A two-dimensional donor in a lens-shaped cavity and an electric field

Hard parabolas keep an electron to r + z < 2 and r − z < 3, with H = −½∇² − 1/r + 0.2z, in effective atomic units. Enclose E, the lowest level that is odd in y, in the continuum (y, z) plane.

Bounds are rounded outwards (lower ones down, upper ones up), as are the least and greatest ratios before they are added. Gaps come from the printed numbers.

The cavity runs from z = −1.5 to 1, so the free atom gives E ≥ −2/9 − 0.3.

With ξ = r + z, η = r − z and ψ = y f(ξ)g(η), r(H − ε)ψ/ψ = α(ξ) + β(η) − 1, where
  αf = −ξf″ − 1.5f′ + (0.05ξ² − ½εξ)f,
  βg = −ηg″ − 1.5g′ + (−0.05η² − ½εη)g.
For positive f and g that vanish at the wall, min α + min β ≥ 1 proves E ≥ ε, and max α + max β ≤ 1 proves E ≤ ε, since (H − ε)ψ/ψ then has one sign (Barta). Put ξ = 2t in f and η = 3t in g, with derivatives in t from now on. When a quotient's numerator and denominator are expanded in t^j(1 − t)^(n − j), it is a weighted mean of the ratios of their coefficients.

At ε = 1.29:
  αf = −½t f″ − 0.75f′ − (1.29t − 0.2t²)f, and a finite α needs f″(1) = −(3/2)f′(1),
  f = (1 − t)(25 − 4t − 7t² + 2t³) = 25 − 29t − 3t² + 9t³ − 2t⁴,
  α = (21.75 − 3t − 7.84t² + 8.23t³ − 3.98t⁴ + 0.4t⁵)/(25 − 4t − 7t² + 2t³),
  with ratios 21.75/25 ≈ 0.8700, 105.75/121 ≈ 0.8740, 197.66/227 ≈ 0.8707, 184.21/207 ≈ 0.8899, 85.71/92 ≈ 0.9316, 15.56/16 ≈ 0.9725.
  6βg = −2t g″ − 3g′ − (11.61t + 2.7t²)g, and a finite β needs g″(1) = −(3/2)g′(1),
  g = (1 − t)(20 + 13t − 7t² − 10t³ + 4t⁴) = 20 − 7t − 20t² − 3t³ + 14t⁴ − 4t⁵,
  β = (21 − 11.2t + 79.07t² − 173.83t³ + 135t⁴ − 19.44t⁵ − 10.8t⁶)/[6(20 + 13t − 7t² − 10t³ + 4t⁴)],
  with ratios 21/120 ≈ 0.1750, 114.8/798 ≈ 0.1439, 338.07/2148 ≈ 0.1574, 450.45/2952 ≈ 0.1526, 290.93/2172 ≈ 0.1339, 115.35/810 ≈ 0.1424, 19.8/120 ≈ 0.1650.
Since 0.870 + 0.133 > 1, E ≥ 1.29.

At ε = 1.37:
  αf = −½t f″ − 0.75f′ − (1.37t − 0.2t²)f,
  f = (1 − t)(44 − 7t − 13t² + 4t³) = 44 − 51t − 6t² + 17t³ − 4t⁴,
  α = (38.25 − 7.03t − 17.61t² + 16.41t³ − 8.08t⁴ + 0.8t⁵)/(44 − 7t − 13t² + 4t³),
  with ratios 38.25/44 ≈ 0.86932, 184.22/213 ≈ 0.86488, 336.77/399 ≈ 0.84404, 303.9/363 ≈ 0.83719, 135.04/161 ≈ 0.83876, 22.74/28 ≈ 0.81214.
  βg = −(1/3)t g″ − 0.5g′ − (2.055t + 0.45t²)g,
  g = (1 − t)(27 + 20t − 10t² − 15t³ + 6t⁴) = 27 − 7t − 30t² − 5t³ + 21t⁴ − 6t⁵,
  β = (3.5 − 1.985t + 17.75t² − 43.45t³ + 35.325t⁴ − 5.58t⁵ − 2.7t⁶)/(27 + 20t − 10t² − 15t³ + 6t⁴),
  with ratios 3.5/27 ≈ 0.12963, 19.015/182 ≈ 0.10448, 60.325/495 ≈ 0.12187, 77.7/685 ≈ 0.11343, 44.125/506 ≈ 0.08720, 16.795/189 ≈ 0.08886, 2.86/28 ≈ 0.10214.
Since 0.8694 + 0.1297 < 1, E ≤ 1.37.

Polynomials fitted to flatten α and β do better, and are checked exactly. Numerical solutions guide the fits and each ε. The ranges are taken at ε ≈ E, and gaps are relative to the rise 1.55 above the free level. Degree 2 gave no enclosure.
degree | range of α | range of β | lower | upper | relative gap | seconds
3 | 0.23 | 0.20 | 1.12 | 1.73 | 0.39 | 0.1
4 | 0.0048 | 0.13 | 1.24 | 1.43 | 0.12 | 0.2
6 | 1.3e-4 | 0.0018 | 1.3283 | 1.3308 | 0.0016 | 0.1
8 | 8.4e-7 | 1.2e-5 | 1.329520 | 1.329536 | 1.0e-5 | 0.1
11 | 6.5e-11 | 9.2e-9 | 1.329527709 | 1.329527721 | 7.7e-9 | 0.2
α and β approach the separation constants 0.8677 and 0.1323 (uncertified).

Varying the limit on r + z:
limit on r + z | lower | upper
1.4 | 2.16926 | 2.16927
1.8 | 1.54580 | 1.54581
2 | 1.32952 | 1.32953
2.8 | 0.80023 | 0.80024